Ground-state positivity for a compass model on a tree of five sites

Each site has a spin ½ with Pauli matrices X, Y, Z, and a string is a product of these. Without a trial state, bound ⟨O⟩ from below in every ground state, for
  (a) H = −X₁X₂ − Y₂Y₃ − Z₂Z₄ − X₄X₅
    O = Y₂Y₃
  (b) H = 2Y₁Y₂ + 2Z₂Z₃ + 2X₂X₄ + Z₄Z₅
    O = −Y₁Y₂
  (c) H = X₁X₂ + Z₂Z₃ + Y₂Y₄ + X₄X₅
    O = −Y₂Y₄
  (d) H = −Y₁Y₂ − X₂X₃ − Z₂Z₄ − X₄X₅
    O = X₄X₅

Lower bounds are rounded down. Percentages come from the rounded numbers as printed.

(a) No operator A can lower a ground state's energy E₀, so ⟨A†[H, A]⟩ = ⟨A†(H − E₀)A⟩ ≥ 0. Write Re for the Hermitian part. Squares have nonnegative means in any state. A commutator with H has mean 0 in any eigenstate. Take
  A₁ = 7Z₃ + 4iY₂X₃
    [H, A₁] = 8X₁Z₂X₃ − 14iY₂X₃ − 8Z₃ − 8X₂X₃Z₄
    Re(A₁†[H, A₁]) = −112 + 32X₁X₂ + 130Y₂Y₃ + 32Z₂Z₄
  A₂ = 8Z₂ + 4iX₂Y₃ − 5iX₁Y₂ − 4Z₄
    A₂†A₂ = 121 − 64Y₂Y₃ − 80X₁X₂ − 64Z₂Z₄
  i[H, X₁Z₂Y₃]/2 = −Y₂Y₃ + X₁X₂, whose mean is 0
Let W = 2Re(A₁†[H, A₁]) + A₂†A₂ + 16(i[H, X₁Z₂Y₃]/2), and compare it with O term by term:
operator | coefficient in W | in 180·O
Y₂Y₃ | 2·130 − 64 + 16·(−1) = 180 | 180
X₁X₂ | 2·32 − 80 + 16 = 0 | 0
Z₂Z₄ | 2·32 − 64 = 0 | 0
1 | 2·(−112) + 121 = −103 | 0
So 180·O = W + 103. As ⟨W⟩ ≥ 0, ⟨O⟩ ≥ 103/180 ≥ 0.5722.

Numerically (uncertified) the least mean is 0.653, of which the bound proves 88%.

(b) Take
  A₁ = 4Z₁ − 2iX₁Y₂ − Z₁Z₂Z₃ − Z₁X₂X₄
    [H, A₁] = 16iX₁Y₂ − 8Z₁ − 8X₁X₂Z₃ + 8X₁Z₂X₄ − 2iZ₁X₂Y₄Z₅
    Re(A₁†[H, A₁]) = −64 − 96Y₁Y₂ − 8Z₂Z₃ − 8X₂X₄ − 2Z₄Z₅ − 4Y₁Z₂Y₄Z₅ − 2Y₂Z₃Y₄Z₅
  A₂ = 3X₂ + 2iY₁Z₂ − iY₂Z₃ − X₄
    [H, A₂] = −12iY₁Z₂ − 12X₂ + 8Y₁Y₂X₄ + 12iY₂Z₃ − 2iY₄Z₅ + 4Z₂Z₃X₄
    Re(A₂†[H, A₂]) = −72 − 68Y₁Y₂ − 52Z₂Z₃ − 8X₂X₄ − 2Z₄Z₅ − 4Y₁Z₂Y₄Z₅ + 2Y₂Z₃Y₄Z₅
  i[H, Y₁X₂Z₃]/2 = 2Z₂Z₃ − 2Y₁Y₂, whose mean is 0
  i[H, Y₁Z₂X₄]/2 = −2X₂X₄ + 2Y₁Y₂ − Y₁Z₂Y₄Z₅, whose mean is 0
Let W = Re(A₁†[H, A₁]) + Re(A₂†[H, A₂]) + 30(i[H, Y₁X₂Z₃]/2) − 8(i[H, Y₁Z₂X₄]/2):
operator | in W | in 240·O
Y₁Y₂ | −96 − 68 + 30·(−2) − 8·2 = −240 | −240
Z₂Z₃ | −8 − 52 + 30·2 = 0 | 0
X₂X₄ | −8 − 8 − 8·(−2) = 0 | 0
Z₄Z₅ | −2 − 2 = −4 | 0
Y₁Z₂Y₄Z₅ | −4 − 4 − 8·(−1) = 0 | 0
Y₂Z₃Y₄Z₅ | −2 + 2 = 0 | 0
1 | −64 − 72 = −136 | 0
So 240·O = W + 136 + 4Z₄Z₅. As ⟨W⟩ ≥ 0 and no string's mean exceeds 1 in size, ⟨O⟩ ≥ (136 − 4)/240 = 0.55.

Numerically the least mean is 0.627, of which the bound proves 88%.

(c) Take
  A₁ = 2X₁Y₂Z₃ − 3iX₁X₂X₄X₅
    [H, A₁] = 4iZ₂Z₃ − 4iX₁X₂ + 6X₁Y₂Z₃X₄X₅
    Re(A₁†[H, A₁]) = −8X₁X₂ − 26Z₂Z₃ + 24X₄X₅
  A₂ = 2X₁Y₂Z₃ + 3iZ₂Z₃X₄X₅
    [H, A₂] = 4iZ₂Z₃ + 6X₁Y₂Z₃X₄X₅ − 4iX₁X₂
    Re(A₂†[H, A₂]) = −26X₁X₂ + 24X₄X₅ − 8Z₂Z₃
  A₃ = 8X₄X₅ + 3iY₂Z₄X₅
    [H, A₃] = −6X₁Z₂Z₄X₅ + 6X₂Z₃Z₄X₅ − 16iY₂Z₄X₅ − 6X₄X₅ + 6Y₂Y₄
    Re(A₃†[H, A₃]) = −96 − 18X₁X₂ − 18Z₂Z₃ − 146Y₂Y₄ − 18X₄X₅
  i[H, X₁Z₂Y₄]/2 = Y₂Y₄ − X₁X₂ − X₁Z₂Z₄X₅, whose mean is 0
  i[H, X₂Z₃Y₄]/2 = −Y₂Y₄ + Z₂Z₃ − X₂Z₃Z₄X₅, whose mean is 0
  i[H, Y₂Z₄X₅]/2 = −X₁Z₂Z₄X₅ + X₂Z₃Z₄X₅ − X₄X₅ + Y₂Y₄, whose mean is 0
Let W = 9Re(A₁†[H, A₁]) + 9Re(A₂†[H, A₂]) + 4Re(A₃†[H, A₃]) − 378(i[H, X₁Z₂Y₄]/2) + 378(i[H, X₂Z₃Y₄]/2) + 378(i[H, Y₂Z₄X₅]/2):
operator | in W | in 962·O
Y₂Y₄ | 4·(−146) − 378 + 378·(−1) + 378 = −962 | −962
X₁X₂ | 9·(−8) + 9·(−26) + 4·(−18) − 378·(−1) = 0 | 0
Z₂Z₃ | 9·(−26) + 9·(−8) + 4·(−18) + 378 = 0 | 0
X₄X₅ | 9·24 + 9·24 + 4·(−18) + 378·(−1) = −18 | 0
X₁Z₂Z₄X₅ | −378·(−1) + 378·(−1) = 0 | 0
X₂Z₃Z₄X₅ | 378·(−1) + 378 = 0 | 0
1 | 4·(−96) = −384 | 0
So 962·O = W + 384 + 18X₄X₅. Thus ⟨O⟩ ≥ (384 − 18)/962 = 183/481 ≥ 0.3804.

Numerically the least mean is 0.383, of which the bound proves over 99%.

(d) Take
  A₁ = 4Y₅ + 3iX₄Z₅
    [H, A₁] = 6Z₂Y₄Z₅ − 8iX₄Z₅ − 6Y₅
    Re(A₁†[H, A₁]) = −48 + 18Z₂Z₄ + 50X₄X₅
  A₂ = 3Z₄ − 2iY₄X₅ − 2Z₂
    A₂†A₂ = 17 − 12X₄X₅ − 12Z₂Z₄
Let W = 2Re(A₁†[H, A₁]) + 3A₂†A₂:
operator | in W | in 64·O
X₄X₅ | 2·50 + 3·(−12) = 64 | 64
Z₂Z₄ | 2·18 + 3·(−12) = 0 | 0
1 | 2·(−48) + 3·17 = −45 | 0
So 64·O = W + 45. Thus ⟨O⟩ ≥ 45/64 ≥ 0.7031.

Numerically the least mean is 0.924, of which the bound proves 76%.